The dipole moment μ_z of HOAu from density matrices under an energy cap

HOAu lies in the yz plane, with z pointing from O to Au and H on the +y side. It has O–H = 0.97 Å, O–Au = 1.97 Å and ∠HOAu = 104°. Ĥ is the Coulomb Hamiltonian of 6 electrons (22 more are frozen) in 8 orbitals: 9a′² 4a″² 10a′² of Hartree–Fock (RHF) in def2-TZVP (whose core potential replaces a further 60 electrons, not counted in the labels), and the span of their 5 most occupied MP2 natural virtuals. Its rounded integrals define a finite-basis problem, not the continuum one. Energies are in mEh, with totals counted from E(RHF) = −210.222 Eh. The Fock levels are 9a′ −465, 4a″ −409, 10a′ −378, 11a′ 308, 12a′ 641, 5a″ 805, 13a′ 1230 and 14a′ 1303. Percentages are uncertified weights of vectors in excitations i → a of the RHF determinant (only the largest are listed).

ψ is the lowest of 616 ¹A′ states (in Cs), and A is the dipole moment μ_z, Σqz over all charges q, about the centre of nuclear charge (in D). Operators are projected on these states. Enclose ⟨A⟩ in ψ by semidefinite programs over the 616 elements of the one- and two-electron density matrices, given the electron number N, the spin S and an upper bound U on the energy. Bounds are rounded outwards. Widths are taken from the printed bounds; other table entries, intermediate steps and diagnostics use unrounded values.

The one-electron matrix of A has the rounded eigenvalues −1.5, 0.47, 0.72, 2.39, 4.78, 5.41, 5.55, 7.13, and the frozen electrons add −14.19. Filling the unrounded ones from either end with 3 pairs gives A₋ = −14.9 ≤ A ≤ A₊ = 22.1. Shell by shell, RHF gives −14.191 (frozen electrons) + 2×1.269 (9a′) + 2×5.324 (4a″) + 2×2.697 (10a′) ≈ 4.39. Every state has ⟨O†O⟩ ≥ 0 for O ~ aa (D), a†a† (Q) and a†a (G), and ⟨O†O + OO†⟩ ≥ 0 for aaa (T1). For O ~ a†a that keep its spin and spatial symmetry, the eigenstate ψ also obeys 16 Brillouin equations ⟨[Ĥ, O]⟩ = 0 (B) and, being the lowest, stability, ⟨[O†, [Ĥ, O]]⟩ ≥ 0 (St). So ⟨A⟩ lies between the extremes of A over all density matrices that pass these tests and have ⟨Ĥ⟩ ≤ U; no gap is needed. With U = −38.20, from full CI, verified dual solutions give these intervals, whose widths are in units of 0.0507, the distance from RHF's 4.3885 to the uncertified true 4.4392:
conditions | largest block | seconds | energy ≥ | ⟨A⟩ | width
D and occupations ≤ 2 | 24 | 0.56 | −627 | [−1.9, 11.0] | 250
DQ | 24 | 0.69 | −173 | [1.7, 7.8] | 120
DQG | 40 | 2.2 | −40.5 | [4.02, 4.83] | 16
DQG + B | 40 | 2.0 | −40.5 | [4.37, 4.50] | 2.6
DQG + T1 | 94 | 11 | −39.6 | [4.12, 4.74] | 12
DQG + T1 + B | 94 | 11 | −39.6 | [4.388, 4.476] | 1.7

B removes 84% of the DQG width. It cannot raise the energy bound, since the relaxed set is closed under orbital rotations. T1 takes the distance from that bound to U from 2.3 to 1.4, for which a square-root law predicts a width of 0.81×√(1.4/2.3) ≈ 0.63; it is 0.62. Keeping occupations between 0 and 2, DQG + B gives [4.23, 4.57] without D, [4.35, 4.51] without Q and [3.3, 6.1] without G.

On states of this N and S, with the squares O†O sorted by O's spin, the DQG certificates read, with rounded multipliers, A − 4.02 ⪰ 0.0891(U − Ĥ) + squares, whose mean in ψ includes 60% from singlet G, 14% from triplet D and 12% from singlet D; and 4.83 − A ⪰ 0.0853(U − Ĥ) + squares, whose mean in ψ includes 61% from singlet G, 15% from triplet D and 11% from singlet D. DQG's extreme one-electron density matrices (uncertified) differ most in:
element | of A | at the minimum | in ψ | at the maximum
10a′–11a′ | 2 | −0.071 | 0.009 | 0.084
9a′–12a′ | 1.23 | −0.016 | 0.005 | 0.028
9a′–11a′ | 0.48 | −0.026 | −0.005 | 0.013
10a′–12a′ | 0.15 | −0.008 | 0.001 | 0.010
The minimum has |⟨[Ĥ, O]⟩| = 90 for the rotation of 10a′ into 11a′, and a violated doublet T1 condition, led by a(10a′) a(10a′) a(11a′). The maximum has |⟨[Ĥ, O]⟩| = 89 for the rotation of 10a′ into 11a′, and a violated doublet T1 condition, led by a(10a′) a(10a′) a(11a′).

Looser caps give these intervals, beside the extremes over genuine states under the same cap:
cap U | all ¹A′ states (uncertified) | DQG | DQG + B | DQG + B + St
none | – | [−14.9, 22.1] | [−9.0, 17.1] | [−4.5, 14.9]
0 (RHF) | [2.7, 6.0] | [2.6, 6.1] | [3.97, 4.75] | [3.97, 4.75]
−37.4 (CISD) | [4.20, 4.67] | [3.96, 4.90] | [4.36, 4.51] | [4.36, 4.51]
−38.20 (full CI) | [4.425, 4.453] | [4.02, 4.83] | [4.37, 4.50] | [4.37, 4.50]

Under the RHF and CISD caps, DQG + B gives a narrower interval than perfect knowledge of which density matrices belong to states would. With no cap, B and St leave 52% of DQG's interval, and B alone 71%. ⟨A⟩ is positive, as DQ is the first to prove.